Smearing bounds for a quantum plasma of three species

Point charges Z fill space on a rigid background of charge density −3/(4πr_s³), with Coulomb forces, in Hartree units. We bound the ground-state energy per particle, ε, at r_s = 0.06, 0.4, 1.5 and 5.

Species | Fixed share | Z | Mass | Statistics
A | 0.7 | 2 | 1 | Fermi, one flavour
B | 0.1 | 4 | 2 | Fermi, four flavours
C | 0.2 | 5 | 3 | Fermi, one flavour

Bounds are rounded outwards (lower ones down, upper ones up) unless marked ≈ or "about", and each species' trial energy is rounded up. Gaps come from the printed numbers.

Following Lieb and Narnhofer, smear each charge over a radius R, with a share Q(y) of it within yR. By Newton's theorem that lowers the repulsion, and with the self-energies Z²α/R added the electrostatic energy is positive. Here α = (1 + ∫₀¹Q²/y² dy)/2. The background costs ZβR²/(2r_s³) more, with β = ∫₀¹y² dQ. The best R = r_s∛(Zα/β) bounds the potential energy by −cZ^(5/3)/r_s, where c = (3/2)∛(α²β).

(a) The density ∝ y³(1 + 4y³)(1 − y²) has Q = (132/97)y⁶ − (99/97)y⁸ + (352/97)y⁹ − (288/97)y¹¹, so Q²/y² = (17424/9409)y¹⁰ − (26136/9409)y¹² + (92928/9409)y¹³ + (9801/9409)y¹⁴ − (145728/9409)y¹⁵ + (123904/9409)y¹⁶ + (57024/9409)y¹⁷ − (202752/9409)y¹⁸ + (82944/9409)y²⁰. Then 2α = 1 + 1584/9409 − 26136/122317 + 46464/65863 + 3267/47045 − 9108/9409 + 123904/159953 + 3168/9409 − 202752/178771 + 27648/65863 = 1602018396/1382793685, and β = 99/97 − 396/485 + 288/97 − 3168/1261 = 4167/6305. So ∛(α/β) = 0.9570 and c ≤ 0.9080.

(b) The density ∝ (1 + 4y³)(1 − y) has Q = (28/15)y³ − (7/5)y⁴ + (56/15)y⁶ − (16/5)y⁷, so Q²/y² = (784/225)y⁴ − (392/75)y⁵ + (49/25)y⁶ + (3136/225)y⁷ − (112/5)y⁸ + (224/25)y⁹ + (3136/225)y¹⁰ − (1792/75)y¹¹ + (256/25)y¹². Then 2α = 1 + 784/1125 − 196/225 + 7/25 + 392/225 − 112/45 + 112/125 + 3136/2475 − 448/225 + 256/325 = 212156/160875, and β = 28/25 − 14/15 + 14/5 − 112/45 = 112/225. So ∛(α/β) = 1.098 and c ≤ 0.9006.

(c) The density ∝ (1 + 3y²)(1 − y³) has Q = (40/47)y³ + (72/47)y⁵ − (20/47)y⁶ − (45/47)y⁸, so Q²/y² = (1600/2209)y⁴ + (5760/2209)y⁶ − (1600/2209)y⁷ + (5184/2209)y⁸ − (6480/2209)y⁹ + (400/2209)y¹⁰ − (6480/2209)y¹¹ + (1800/2209)y¹² + (2025/2209)y¹⁴. Then 2α = 1 + 320/2209 + 5760/15463 − 200/2209 + 576/2209 − 648/2209 + 400/24299 − 540/2209 + 1800/28717 + 135/2209 = 2852532/2211209, and β = 24/47 + 360/329 − 15/47 − 36/47 = 171/329. So ∛(α/β) = 1.075 and c ≤ 0.9004.

The uniform ball has α = β = 3/5 and c = 9/10, the best of these. Here ⟨Z^(5/3)⟩ = 0.7 × 3.1748 + 0.1 × 10.079 + 0.2 × 14.620 = 6.1543, which one radius for all would raise to ∛(⟨Z²⟩²⟨Z⟩) = ∛(9.4² × 2.8) = 6.2778. Ideal Fermi seas bound the kinetic energy by (0.7 × 0.69608 + 0.1 × 0.037745 + 0.2 × 0.10065)/r_s² ≈ 0.51116/r_s². From above, fermions take the best of a Fermi sea, a polarized one and a polarized determinant of Gaussians on a bcc lattice. The species are either mixed but independent, or apart in neutral domains, and the table has each one's energy per particle.

r_s | 0.06 | 0.4 | 1.5 | 5
ε ≥, uniform balls of one radius | 47.82 | −10.94 | −3.540 | −1.110
ε ≥, (a) | 48.85 | −10.78 | −3.499 | −1.098
ε ≥, (b) | 49.61 | −10.67 | −3.468 | −1.089
ε ≥, (c) | 49.63 | −10.66 | −3.468 | −1.088
ε ≥, uniform balls with R ∝ ∛Z | 49.67 | −10.66 | −3.466 | −1.088
A mixed | 169.12 (sea) | 0.72 (sea) | −0.694 (crystal) | −0.317 (crystal)
B mixed | −24.27 (polarized) | −8.62 (crystal) | −2.710 (crystal) | −0.872 (crystal)
C mixed | −76.80 (crystal) | −18.65 (crystal) | −5.564 (crystal) | −1.755 (crystal)
ε ≤, mixed | 100.60 | −4.08 | −1.869 | −0.660
A apart | 276.39 (sea) | 2.33 (sea) | −0.738 (crystal) | −0.379 (crystal)
B apart | −22.72 (sea) | −14.20 (crystal) | −4.861 (crystal) | −1.616 (crystal)
C apart | −86.37 (crystal) | −25.06 (crystal) | −7.678 (crystal) | −2.446 (crystal)
ε ≤, apart | 173.93 | −4.80 | −2.538 | −0.916
best gap/(0.9⟨Z^(5/3)⟩/r_s) | 55% | 42% | 25% | 16%

With each species in its own neutral domain, the kinetic bound becomes about 0.82727/r_s², so ε ≥ 137.48 at r_s = 0.06. That exceeds the upper bound, so there they don't separate in that way.